Ising network of six spins with a mode that stretches one bond and shortens another

With Pauli matrices X, Y, Z, and no cut-off on the quanta, whose energy is the unit,
H = h + a†a + gV(a + a†), g = 0.8,
h = X₁ + X₂ + X₃ + X₄ + X₅ + X₆ + Z₁Z₂ + Z₁Z₄ + Z₂Z₃ + Z₂Z₆ + Z₃Z₄ + Z₃Z₅ + Z₄Z₅ + Z₄Z₆ + Z₅Z₆,
V = Z₂Z₆ − Z₃Z₄.
Enclose the lowest energy E.

Bounds are rounded outwards (lower ones down, upper ones up). Gaps come from the printed numbers.

h has the lowest level −8.556. With |A|² = A†A, dropping |a + gV|² leaves h − 0.64V² ≥ −9.295, where
V² = 2 − 2Z₂Z₃Z₄Z₆.
The bound ignores the commutators
C = [h, V] = −2i(Y₂Z₆ + Z₂Y₆ − Y₃Z₄ − Z₃Y₄),
D = [V, C] = −4(X₂ + X₃ + X₄ + X₆),
C†C = 16 + 8(X₂X₆ + X₃X₄) − 8(Y₂Y₃Z₄Z₆ + Y₂Z₃Y₄Z₆ + Z₂Y₃Z₄Y₆ + Z₂Z₃Y₄Y₆).

Eigenstates have ⟨[H, Va]⟩ = ⟨(C − V)a − gV²⟩ = 0. Adding cg times this and its adjoint turns the square into |a + g(1 − c)V − gcC|², and leaves h − g²[(1 + c²)V² − c(1 − c)D + c²C†C]. Its lowest level, a lower bound on E for any c, is at least −9.004 at c = 0.05, −8.836 at 0.1, −8.788 at 0.15, −8.865 at 0.2 and −9.090 at 0.25 (near the best of eleven values tried, 10 ms in all). For c = 0.15 the operator is
h − 0.6544V² + 0.0816D − 0.0144C†C = −1.5392 + X₁ + X₅ + 0.6736(X₂ + X₃ + X₄ + X₆) + Z₁Z₂ + Z₁Z₄ + Z₂Z₃ + Z₂Z₆ + Z₃Z₄ + Z₃Z₅ + Z₄Z₅ + Z₄Z₆ + Z₅Z₆ − 0.1152(X₂X₆ + X₃X₄) + 0.1152(Y₂Y₃Z₄Z₆ + Y₂Z₃Y₄Z₆ + Z₂Y₃Z₄Y₆ + Z₂Z₃Y₄Y₆) + 1.3088Z₂Z₃Z₄Z₆.

The adiabatic bound works with the coordinate q = (a + a†)/2 instead. The zero-point energy of an oscillator of frequency κ gives a†a ≥ (1 − κ²)q² − (1 − κ)/2, and what is left can be minimized at each q. The lowest level of h + 1.6qV is concave in q, so it lies above its chords, and its slope is at most 3.2 in size. At q = −2, −1.75, …, 2 it is at least −10.83, −10.194, −9.638, −9.198, −8.894, −8.707, −8.602, −8.556, −8.557, −8.604, −8.707, −8.888, −9.175, −9.583, −10.103, −10.705, −11.363. With κ = 0.5 the worst piece is −8.557 − 0.188q + 0.75q² − 0.25, at q ≈ 0.125, so E ≥ −8.819. A finer and wider grid gives −8.806 at κ = 0.55, and a coherent state at q = 0.0625 gives E ≤ −8.559.

Ritz gives −8.639 with 1 quantum, −8.659 with 2, −8.6691 with 4 and −8.6701470 with 8. From below, E ≥ x if every 64×64 pivot Fₙ = h + n − x − (n + 1)g²VFₙ₊₁⁻¹V is positive, where a completed square shows Fₙ ≥ n/2 for large n. With that and Ritz at 22 quanta, E is in [−8.6701504, −8.6701503] (80 ms). Relative to the shift from h's level (≈ 0.114) the gaps are 548% (square), 103% (commutator) and 119% (adiabatic).

uncertified means | h | V² | D | C†C
lowest level at c = 0 | −8.21 | 1.70 | 11.10 | 21.40
at c = 0.15 | −8.42 | 1.24 | 9.27 | 21.70
Ritz state, with ⟨a†a⟩ ≈ 0.082 | −8.38 | 1.03 | 8.31 | 23.08

As g varies, with the lower bounds on the left:
g | square | commutator (c) | adiabatic (κ) | E | coherent state
0.2 | −8.586 | −8.567 (0.15) | −8.575 (0.97) | [−8.562, −8.561] | −8.556
0.4 | −8.686 | −8.600 (0.15) | −8.612 (0.9) | [−8.577, −8.576] | −8.556
0.6 | −8.893 | −8.663 (0.15) | −8.687 (0.75) | [−8.609, −8.608] | −8.557
0.8 | −9.295 | −8.788 (0.15) | −8.806 (0.55) | [−8.671, −8.670] | −8.559
1.2 | −11.246 | −10.504 (0.1) | −10.824 (0.05) | [−10.364, −10.363] | −10.335
1.6 | −15.081 | −14.661 (0.05) | −15.118 (0) | [−14.624, −14.623] | −14.616